22 free fermions in a polyomino of 13 squares

· A B C D E F
· G H I J · ·
K L M · · · ·

A to M are unit squares. Spinless fermions fill the lowest 22 levels λₙ of the continuum −∇² in their union, which has hard walls. Bound each level and the total energy. What would spin change?

Bounds are rounded outwards (lower ones down, upper ones up). Gaps and percentages come from the printed bounds.

With area 13, the Li–Yau bound on the sum is 2π×22²/13 ≥ 233.9. Cutting the region into rectangles, and freeing each side that isn't entirely wall, lowers every level. A rectangle's levels are π² times the sum of (half-waves/length)² along x and y:

piece | size | hard on | levels/π²
ABGH | 2×2 | left, top | (1/4)² + (1/4)² = 1/8; (1/4)² + (3/4)² = 5/8; (3/4)² + (1/4)² = 5/8; (3/4)² + (3/4)² = 9/8; (1/4)² + (5/4)² = 13/8; (5/4)² + (1/4)² = 13/8; (3/4)² + (5/4)² = 17/8; (5/4)² + (3/4)² = 17/8; too high: (1/4)² + (7/4)² = 25/8
CDIJ | 2×2 | bottom, top | 0 + (1/2)² = 1/4; (1/2)² + (1/2)² = 1/2; 0 + 1 = 1; (1/2)² + 1 = 5/4; 1 + (1/2)² = 5/4; 1 + 1 = 2; 0 + (3/2)² = 9/4; too high: (1/2)² + (3/2)² = 5/2
EF | 2×1 | right, bottom, top | (1/4)² + 1 = 17/16; (3/4)² + 1 = 25/16; too high: (5/4)² + 1 = 41/16
KLM | 3×1 | left, right, bottom | (1/3)² + (1/2)² = 13/36; (2/3)² + (1/2)² = 25/36; 1 + (1/2)² = 5/4; (4/3)² + (1/2)² = 73/36; (1/3)² + (3/2)² = 85/36; too high: (2/3)² + (3/2)² = 97/36

Hard partitions raise every level:

piece | size | levels/π²
ABCDGHIJ | 4×2 | (1/4)² + (1/2)² = 5/16; (1/2)² + (1/2)² = 1/2; (3/4)² + (1/2)² = 13/16; (1/4)² + 1 = 17/16; (1/2)² + 1 = 5/4; 1 + (1/2)² = 5/4; (3/4)² + 1 = 25/16; (5/4)² + (1/2)² = 29/16; 1 + 1 = 2; (1/4)² + (3/2)² = 37/16; (1/2)² + (3/2)² = 5/2; (3/2)² + (1/2)² = 5/2; (5/4)² + 1 = 41/16; (3/4)² + (3/2)² = 45/16; 1 + (3/2)² = 13/4; (3/2)² + 1 = 13/4; too high: (7/4)² + (1/2)² = 53/16
EF | 2×1 | (1/2)² + 1 = 5/4; 1 + 1 = 2; (3/2)² + 1 = 13/4; too high: (1/2)² + 2² = 17/4
KLM | 3×1 | (1/3)² + 1 = 10/9; (2/3)² + 1 = 13/9; 1 + 1 = 2; (4/3)² + 1 = 25/9; too high: (5/3)² + 1 = 34/9

Crouzeix–Raviart levels μₙ on triangles of diameter at most h give 1/λₙ ≤ 1/μₙ + (0.1893h)² (Liu). This proves λ₂₄ ≥ 30.8, which lets the Lehmann–Goerisch method turn 23 piecewise polynomial Ritz functions into lower bounds. Level by level, there are four lower bounds and two upper ones:

n | ≥ cut | ≥ enclosing 7×3 box | ≥ Liu | ≥ Lehmann | ≤ Ritz | ≤ partitioned
1 | 1.23 | 1.29 | 2.50 | 2.51054 | 2.51055 | 3.09
2 | 2.46 | 1.90 | 4.10 | 4.11745 | 4.11746 | 4.94
3 | 3.56 | 2.90 | 6.05 | 6.07944 | 6.07945 | 8.02
4 | 4.93 | 4.31 | 7.53 | 7.57009 | 7.57011 | 10.49
5 | 6.16 | 4.58 | 9.56 | 9.64420 | 9.64423 | 10.97
6 | 6.16 | 5.19 | 10.30 | 10.36644 | 10.36645 | 12.34
7 | 6.85 | 6.13 | 11.64 | 11.71290 | 11.71292 | 12.34
8 | 9.86 | 6.19 | 11.98 | 12.04213 | 12.04215 | 12.34
9 | 10.48 | 7.60 | 12.59 | 12.66864 | 12.66866 | 14.26
10 | 11.10 | 8.34 | 13.99 | 14.08505 | 14.08507 | 15.43
11 | 12.33 | 9.42 | 15.09 | 15.19350 | 15.19353 | 17.89
12 | 12.33 | 10.07 | 17.12 | 17.23851 | 17.23853 | 19.74
13 | 12.33 | 10.67 | 17.96 | 18.10548 | 18.10551 | 19.74
14 | 15.42 | 10.96 | 19.36 | 19.55241 | 19.55245 | 19.74
15 | 16.03 | 11.63 | 19.60 | 19.73920 | 19.73921 | 22.83
16 | 16.03 | 11.68 | 21.80 | 22.04590 | 22.04602 | 24.68
17 | 19.73 | 13.09 | 22.71 | 22.94381 | 22.94391 | 24.68
18 | 20.01 | 13.98 | 24.10 | 24.37190 | 24.37213 | 25.30
19 | 20.97 | 14.25 | 24.38 | 24.63379 | 24.63406 | 27.42
20 | 20.97 | 14.90 | 25.39 | 25.67265 | 25.67303 | 27.76
21 | 22.20 | 17.12 | 27.10 | 27.40127 | 27.40220 | 32.08
22 | 23.30 | 17.27 | 28.61 | 28.94609 | 28.94813 | 32.08

Below, bracketing sums the cut and partitioned columns, and the finer Liu row and the last row sum theirs. The other rows are separate runs. Rows with a polynomial degree use Lehmann–Goerisch and Ritz, on meshes that are plain or graded towards the re-entrant corners. Liu's totals are compared with the last upper bound.

method | size | total ≥ | total ≤ | gap/upper | time
bracketing | 4 and 3 pieces | 274 | 399 | 31% | –
Liu, h = 0.35 | 584 edges | 315.2 | – | 12% | 70 ms
Liu, h = 0.088 | 9824 edges | 353.4 | – | 0.91% | 1.4 s
degree 2 | 169 functions | no bound, as Ritz value 23 is 31.54 | 371.4 | – | 10 ms
degree 3 | 409 functions | 350.9 | 357.6 | 1.9% | 40 ms
degree 3, graded | 715 functions | 353.2 | 357.2 | 1.1% | 70 ms
degree 5, graded | 2941 functions | 356.6413 | 356.6458 | 0.0013% | 0.3 s

With spin ½, the 22 particles can share orbitals.

up, down | lower | upper | share of the polarized energy
21, 1 | 330.20 | 330.21 | 93%
20, 2 | 306.92 | 306.93 | 86%
19, 3 | 287.32 | 287.33 | 81%
18, 4 | 270.26 | 270.27 | 76%
17, 5 | 255.53 | 255.54 | 72%
16, 6 | 242.96 | 242.97 | 68%
15, 7 | 232.62 | 232.63 | 65%
14, 8 | 224.92 | 224.94 | 63%
13, 9 | 218.04 | 218.05 | 61%
12, 10 | 214.02 | 214.03 | 60%
11, 11 | 211.98 | 211.99 | 59%